Effective mass along ∇x from the ground state's density, in a face-centred cubic lattice with space group F4₁32

In the infinite continuum, H = −∇² + (∇²√ρ)/√ρ has ground state √ρ, where

ρ = 1 − 0.25 C₁ − 0.2 C₂ − 0.1 C₃
C₁ = cos x cos y cos z + sin x sin y sin z
C₂ = cos 3x cos y cos z − sin 3x sin y sin z + cyclic
C₃ = cos 4x cos 2y − cos 4x cos 2z + cyclic

For small k along ∇x the lowest band is φ|k|². Bound φ = m/m*, which is also a mean-field condensate's superfluid fraction at this density. “+ cyclic” adds the two images, under x → y → z → x, of all the terms before it in its sum.

Bounds are rounded outwards (lower ones down, upper ones up). Percentages come from the printed numbers.

For periodic u, the state √ρ exp(iκ(x + u)) has energy κ²J, where J = ⟨ρ|∇(x + u)|²⟩ is a mean over the cell. The best u is exact to order κ², so φ = min J. Subdividing the cell proves 0.14 ≤ ρ ≤ 1.86, so φ ≥ 0.14. By Cauchy–Schwarz, any conserved current also gives a lower bound. A uniform one gives φ ≥ 1/⟨1/ρ⟩ ≥ 0.91, and straight streamlines (Leggett) the mean of each line's harmonic mean, φ ≥ 0.92. At fixed x, ρ averages to 1, so no u(x) improves on φ ≤ 1.

Any u has a residual r = ∇·ρ∇(x + u), and correcting it would lower J by exactly ⟨r (−∇·ρ∇)⁻¹ r⟩. Replacing ρ there by its extremes puts the minimum between J − R/0.14 and J − R/1.86, where R = ⟨r (−∇²)⁻¹ r⟩. These 29 waves are needed, with −∇²f = tf:

wave | t | mean square
f₁ = cos x sin y sin z − sin x cos y cos z | 3 | 1/4
f₂ = cos 3x sin y sin z + sin 3x cos y cos z | 11 | 1/4
f₃ = cos x sin 3y sin z + sin x cos y cos 3z | 11 | 1/4
f₄ = sin x cos 3y cos z + cos x sin y sin 3z | 11 | 1/4
f₅ = sin 4x cos 2y − sin 4x cos 2z | 20 | 1/2
f₆ = sin 2x cos 4y − sin 2x cos 4z | 20 | 1/2
f₇ = sin 2x cos 2y + sin 2x cos 2z | 8 | 1/2
f₈ = cos 2x sin 2y sin 2z | 12 | 1/8
f₉ = sin 4x | 16 | 1/2
f₁₀ = cos 3x sin 3y sin z − sin 3x cos y cos 3z | 19 | 1/4
f₁₁ = sin 3x cos 3y cos z − cos 3x sin y sin 3z | 19 | 1/4
f₁₂ = sin 4x cos 2y cos 2z | 24 | 1/8
f₁₃ = sin 2x cos 4y cos 2z + sin 2x cos 2y cos 4z | 24 | 1/4
f₁₄ = cos x sin 5y sin z − sin x cos y cos 5z | 27 | 1/4
f₁₅ = sin x cos 5y cos z − cos x sin y sin 5z | 27 | 1/4
f₁₆ = sin 4x cos 4y + sin 4x cos 4z | 32 | 1/2
f₁₇ = cos 5x sin 3y sin z + sin 5x cos y cos 3z | 35 | 1/4
f₁₈ = sin 5x cos 3y cos z + cos 5x sin y sin 3z | 35 | 1/4
f₁₉ = cos 3x sin 5y sin z + sin 3x cos y cos 5z | 35 | 1/4
f₂₀ = sin 3x cos 5y cos z + cos 3x sin y sin 5z | 35 | 1/4
f₂₁ = cos 4x sin 4y sin 2z + cos 4x sin 2y sin 4z | 36 | 1/4
f₂₂ = sin 6x cos 2y + sin 6x cos 2z | 40 | 1/2
f₂₃ = cos 3x sin 5y sin 3z − sin 3x cos 3y cos 5z | 43 | 1/4
f₂₄ = sin 3x cos 5y cos 3z − cos 3x sin 3y sin 5z | 43 | 1/4
f₂₅ = cos 6x sin 2y sin 2z | 44 | 1/8
f₂₆ = cos 5x sin 5y sin z − sin 5x cos y cos 5z | 51 | 1/4
f₂₇ = sin 5x cos 5y cos z − cos 5x sin y sin 5z | 51 | 1/4
f₂₈ = cos 7x sin 3y sin z − sin 7x cos y cos 3z | 59 | 1/4
f₂₉ = sin 7x cos 3y cos z − cos 7x sin y sin 3z | 59 | 1/4

∇x·∇C₁ = f₁, ∇x·∇C₂ = −3 f₂ − f₃ − f₄ and ∇x·∇C₃ = −4 f₅ + 2 f₆. So u = 0 has r = −0.25 f₁ + 0.6 f₂ + 0.2 f₃ + 0.2 f₄ + 0.4 f₅ − 0.2 f₆ and R = 0.25²×(1/4)/3 + 0.6²×(1/4)/11 + 0.2²×(1/4)/11 + 0.2²×(1/4)/11 + 0.4²×(1/2)/20 + 0.2²×(1/2)/20 ≈ 0.02021, giving 0.855 ≤ φ ≤ 0.990, which gains nothing from below. Next vary u in f₂.

−∇·(C₁∇f₂) = 2 f₇ + (5/2) f₈ + 3 f₉ + 4 f₁₂
−∇·(C₂∇f₂) = f₇ − 3 f₈ + 6 f₁₂ + 3 f₁₃ + 4 f₁₆ + (9/2) f₂₁ + 5 f₂₂ + (11/2) f₂₅
−∇·(C₃∇f₂) = (1/2) f₃ − (1/2) f₄ + (5/4) f₁₀ + (5/4) f₁₁ − (9/4) f₁₄ − (9/4) f₁₅ + (13/4) f₁₇ − (13/4) f₁₈ − (13/4) f₁₉ + (13/4) f₂₀ + (17/4) f₂₃ + (17/4) f₂₄ − (21/4) f₂₆ − (21/4) f₂₇ + (25/4) f₂₈ + (25/4) f₂₉

With coefficient c₂, J = 1 − 0.3 c₂ + 2.75 c₂². Near its minimum, u = 0.055 f₂ has J ≈ 0.9918 and
r = −0.25 f₁ − 0.005 f₂ + 0.20275 f₃ + 0.19725 f₄ + 0.4 f₅ − 0.2 f₆ + 0.0385 f₇ + 0.001375 f₈ + 0.04125 f₉ + 0.006875 f₁₀ + 0.006875 f₁₁ + 0.121 f₁₂ + 0.033 f₁₃ − 0.012375 f₁₄ − 0.012375 f₁₅ + 0.044 f₁₆ + 0.017875 f₁₇ − 0.017875 f₁₈ − 0.017875 f₁₉ + 0.017875 f₂₀ + 0.0495 f₂₁ + 0.055 f₂₂ + 0.023375 f₂₃ + 0.023375 f₂₄ + 0.0605 f₂₅ − 0.028875 f₂₆ − 0.028875 f₂₇ + 0.034375 f₂₈ + 0.034375 f₂₉.
Then R ≈ 0.0124 (its largest parts being 42% from f₁, 32% from f₅ and 8.1% from f₆), so 0.903 ≤ φ ≤ 0.986. The best u has the symmetry of ∇x·∇ρ, and all such waves up to a cutoff give:

symmetrized waves in u | J ≤ | φ ≥ | φ ≤ | width/(1 − φ) | time
13 with t ≤ 20 | 0.9794 | 0.9753 | 0.9791 | 18% | 9 ms
30 with t ≤ 36 | 0.9789 | 0.9776 | 0.9788 | 5.6% | 1 ms
68 with t ≤ 67 | 0.97870 | 0.97852 | 0.97868 | 0.75% | 2 ms
152 with t ≤ 108 | 0.978667 | 0.978645 | 0.978665 | 0.094% | 3 ms
338 with t ≤ 187 | 0.97866210 | 0.97866103 | 0.97866202 | 0.0046% | 8 ms

So 1.0218032 ≤ m*/m ≤ 1.0218043. Second order in ρ − 1 gives 1 − 0.02021, which is provably too high, by about 5.3% of 1 − φ.

Changing the modulation gives:

ρ | second order | certified φ
1 − 0.125 C₁ − 0.1 C₂ − 0.05 C₃ | 0.9949 | [0.9948, 0.9949]
1 − 0.2 C₂ − 0.1 C₃ | 0.9850 | [0.9845, 0.9846]
1 − 0.25 C₁ − 0.1 C₃ | 0.9898 | [0.9896, 0.9897]
1 − 0.25 C₁ − 0.2 C₂ | 0.9848 | [0.9837, 0.9838]